Exactly solvable pieces for the SU(6) Heisenberg model on the J₁–J₂ diamond lattice, J = (1, 3/4)

SU(6) spins, each with six colours, sit on the infinite J₁–J₂ diamond lattice. Its 3D cell has two sites (A1, A2), and A2(1,0,0) is A2 shifted by (1,0,0) cells. Each cell's 16 bonds form two symmetry classes:
class 1, J₁ = 1: A1–A2, A1–A2(1,0,0), A1–A2(0,1,0), A1–A2(0,0,−1) (first neighbours, making a connected net)
class 2, J₂ = 3/4: A1–A1(1,0,0), A1–A1(0,1,0), A1–A1(0,0,1), A1–A1(1,−1,0), A1–A1(1,0,1), A1–A1(0,1,1), A2–A2(1,0,0), A2–A2(0,1,0), A2–A2(0,0,1), A2–A2(1,−1,0), A2–A2(1,0,1), A2–A2(0,1,1) (second neighbours, making separate nets)
H = Σ J Pᵢⱼ counts each bond once, and Pᵢⱼ swaps two sites' colours. Bound the ground-state energy per site, e.

Decimal bounds are rounded outwards (lower ones down, upper ones up). Gaps and percentages come from the printed numbers.

Let pₖ be the mean of ⟨P⟩ over class k. The classes have 2 and 6 bonds per site, so e = 2p₁ + (9/2)p₂. An operator inequality on a small piece, averaged over its symmetry copies, constrains p₁ and p₂ in any state. Minimizing e under such constraints gives a lower bound. A piece's sites are numbered as listed. The sum C of all swaps within a set equals Σ (column − row) over the boxes of its Young diagram, which has at most six rows, and subsets' diagrams combine by the Littlewood–Richardson rule. Diagrams are given by row lengths, in the order of the C terms.

Single bonds allow −1 ≤ p₁, p₂ ≤ 1, so e ≥ −13/2, with the optimum p = (−1, −1).

Stars.
(a) On the 16-arm star {A1, A2, A1(1,0,0), A1(−1,0,0), A1(0,1,0), A1(0,−1,0), A1(0,0,1), A1(0,0,−1), A2(1,0,0), A2(0,1,0), A2(0,0,−1), A1(1,−1,0), A1(−1,1,0), A1(1,0,1), A1(−1,0,−1), A1(0,1,1), A1(0,−1,−1)}, the sum of the 16 swaps = C(1…17) − C(2…17) has minimum −5, at [4,3⁴,1] [4,3⁴] (C = −17, −12), [4,4,3,3,2,1] [4,4,3,3,2] (C = −13, −8), [4³,2,2,1] [4³,2,2] (C = −11, −6) and others, and next −4. Its four class-1 and twelve class-2 bonds give 4p₁ + 12p₂ ≥ −5, which the last optimum's −16 violates.
By p₁ ≥ −1 and (a), e = (1/2)p₁ + (3/8)(4p₁ + 12p₂) ≥ −1/2 − 15/8 = −19/8, now at p = (−1, −1/12).

Simplices gain nothing, as p = (−1, −1/12) still satisfies all 4 inequalities kept for these pieces, which aren't listed here.

Complete multipartite pieces.
(b) On the complete bipartite graph of 2 + 5 sites {A1, A1(1,0,0), A1(0,1,0), A1(0,0,−1), A2(1,0,0), A1(1,−1,0), A1(1,0,1)}, P₁₃+P₁₄+P₁₅+P₁₆+P₁₇+P₂₃+P₂₄+P₂₅+P₂₆+P₂₇ = C(1…7) − C(3…7) − C(1,2) has minimum −8, at [2,1⁵] [2,1³] [1,1] (C = −14, −5, −1), and next −6, for example at [2,2,1³] [2,2,1] [1,1] (C = −9, −2, −1). Its bonds 1–5, 2–5 (class 1) and 1–3, 1–4, 1–6, 1–7, 2–3, 2–4, 2–6, 2–7 (class 2) give 2p₁ + 8p₂ ≥ −8, which the last optimum's −8/3 satisfies.
They gain nothing, as p = (−1, −1/12) still satisfies all 5 inequalities kept for these pieces. The others aren't listed here.

Pieces with weighted inner bonds.
(c) On the 5-site simplex {A1, A2, A2(1,0,0), A2(0,1,0), A2(0,0,−1)}, 4(P₁₂+P₁₃+P₁₄+P₁₅) − (P₂₃+P₂₄+P₂₅+P₃₄+P₃₅+P₄₅) = 4C(1…5) − 5C(2…5) has minimum −10, at [1⁵] [1⁴] (C = −10, −6), [2,1³] [2,1,1] (C = −5, −2), [3,1,1] [3,1] (C = 0, 2) and others, and next −8. Its bonds 1–2, 1–3, 1–4, 1–5 (class 1) and 2–3, 2–4, 2–5, 3–4, 3–5, 4–5 (class 2), counted with their weights, give 16p₁ − 6p₂ ≥ −10, which the last optimum's −31/2 violates.
By (a) and (c), e = (7/18)(4p₁ + 12p₂) + (1/36)(16p₁ − 6p₂) ≥ −35/18 − 5/18 = −20/9, now at p = (−25/36, −5/27).

Trial states give upper bounds.
A group of n sites, antisymmetrized in n colours, has P = −1 inside. Between groups of n and m sites with s colours in common, ⟨P⟩ = s/(nm).
Colour {A1, A2, A2(1,0,0), A2(0,1,0), A2(0,0,−1)} with 1,2,3,4,5 and {A1(0,0,1), A2(0,0,1), A1(−1,0,1), A1(0,−1,1), A1(0,0,2)} with 1,2,3,4,6, and repeat by (1,0,2), (1,−1,−1) and (0,2,1). Then p₁ = (8 × (−1) + 12 × 4/25)/20 = −38/125 and p₂ = (12 × (−1) + 24 × 4/25 + 24 × 1/5)/60 = −7/125, so e ≤ −43/50 = −0.86.
Colour {A1, A2, A1(0,−1,0), A2(1,0,0), A2(0,1,0), A2(0,0,−1)} with 1,2,3,4,5,6 and {A1(0,0,1), A2(0,0,1), A1(−1,0,1), A1(0,−1,1), A1(0,0,2), A2(1,−1,1)} with 1,2,3,4,5,6, and repeat by (2,−1,0), (1,0,2) and (1,−2,0). Then p₁ = (10 × (−1) + 14 × 1/6)/24 = −23/72 and p₂ = (14 × (−1) + 58 × 1/6)/72 = −13/216, so e ≤ −131/144 < −0.9097.
Random colours have e = 13/12, and the second state gains 287/144 on that.

Each row keeps the pieces above it, except in the last column. Gaps run from the exact fractions above to the −131/144 of the second state, relative to that gain.
pieces added | inequalities kept for these pieces (the strongest for each left side) | e ≥ | gap | e ≥ from these and single bonds
single bonds | 4 | −6.5000 | 280% | −6.5000
stars | 4 | −2.3750 | 74% | −2.3750
simplices | 4 | −2.3750 | 74% | −6.5000
complete multipartite pieces | 5 | −2.3750 | 74% | −4.8889
pieces with weighted inner bonds | 76 | −2.2223 | 66% | −4.6952
The last column also rests on:
  6p₁ + 6p₂ ≥ −8, from equal weights on the complete bipartite graph of 2 + 6 sites {A1, A2, A1(−1,0,0), A1(0,−1,0), A1(0,0,1), A2(1,0,0), A2(0,1,0), A2(0,0,−1)}
  4p₁ + 13p₂ ≥ −13, from weights 2 (1–3, 1–4, 1–5, 1–6, 1–7, 2–3, 2–4, 2–5, 2–6, 2–7) and −3 (1–2) on the 7-site piece {A1, A1(1,0,0), A1(0,1,0), A1(0,0,−1), A2(1,0,0), A1(1,−1,0), A1(1,0,1)}
  5p₁ + 6p₂ ≥ −7, from weights 1 (1–3, 1–4, 1–5, 1–6, 1–7, 1–8, 2–3, 2–4, 2–5, 2–6, 2–7, 2–8) and −1 (1–2) on the 8-site piece {A1, A2, A1(−1,0,0), A1(0,−1,0), A1(0,0,1), A2(1,0,0), A2(0,1,0), A2(0,0,−1)}
  for complete multipartite pieces, e = (5/12)(2p₁ + 8p₂) + (7/36)(6p₁ + 6p₂) ≥ −10/3 − 14/9 = −44/9
  for pieces with weighted inner bonds, e = (21/82)(4p₁ + 13p₂) + (8/41)(5p₁ + 6p₂) ≥ −273/82 − 56/41 = −385/82
Of the inequalities kept in all rows together, 83 aren't printed above, as no bound in the table needs them.

So −2.2223 ≤ e ≤ −0.9097. The second state leaves slack 3 in (a) and 21/4 in (c). Multiplied by 7/18 and 1/36, that is 89% and 11% of the gap of 21/16. With e ≤ −131/144, single bonds and the lettered inequalities force p₁ ≥ −0.695; −0.750 ≤ p₂ ≤ 0.065.

Varying J₂ alone also uses:
  12p₂ ≥ −5, from equal weights on the twelve-arm star {A1, A1(1,0,0), A1(−1,0,0), A1(0,1,0), A1(0,−1,0), A1(0,0,1), A1(0,0,−1), A1(1,−1,0), A1(−1,1,0), A1(1,0,1), A1(−1,0,−1), A1(0,1,1), A1(0,−1,−1)}
The bound is then a broken line:
J₂ | optimal p | e ≥
0 to 1 | (−25/36, −5/27) | −25/18 − (10/9)J₂
1 to 2 | (0, −5/12) | −(5/2)J₂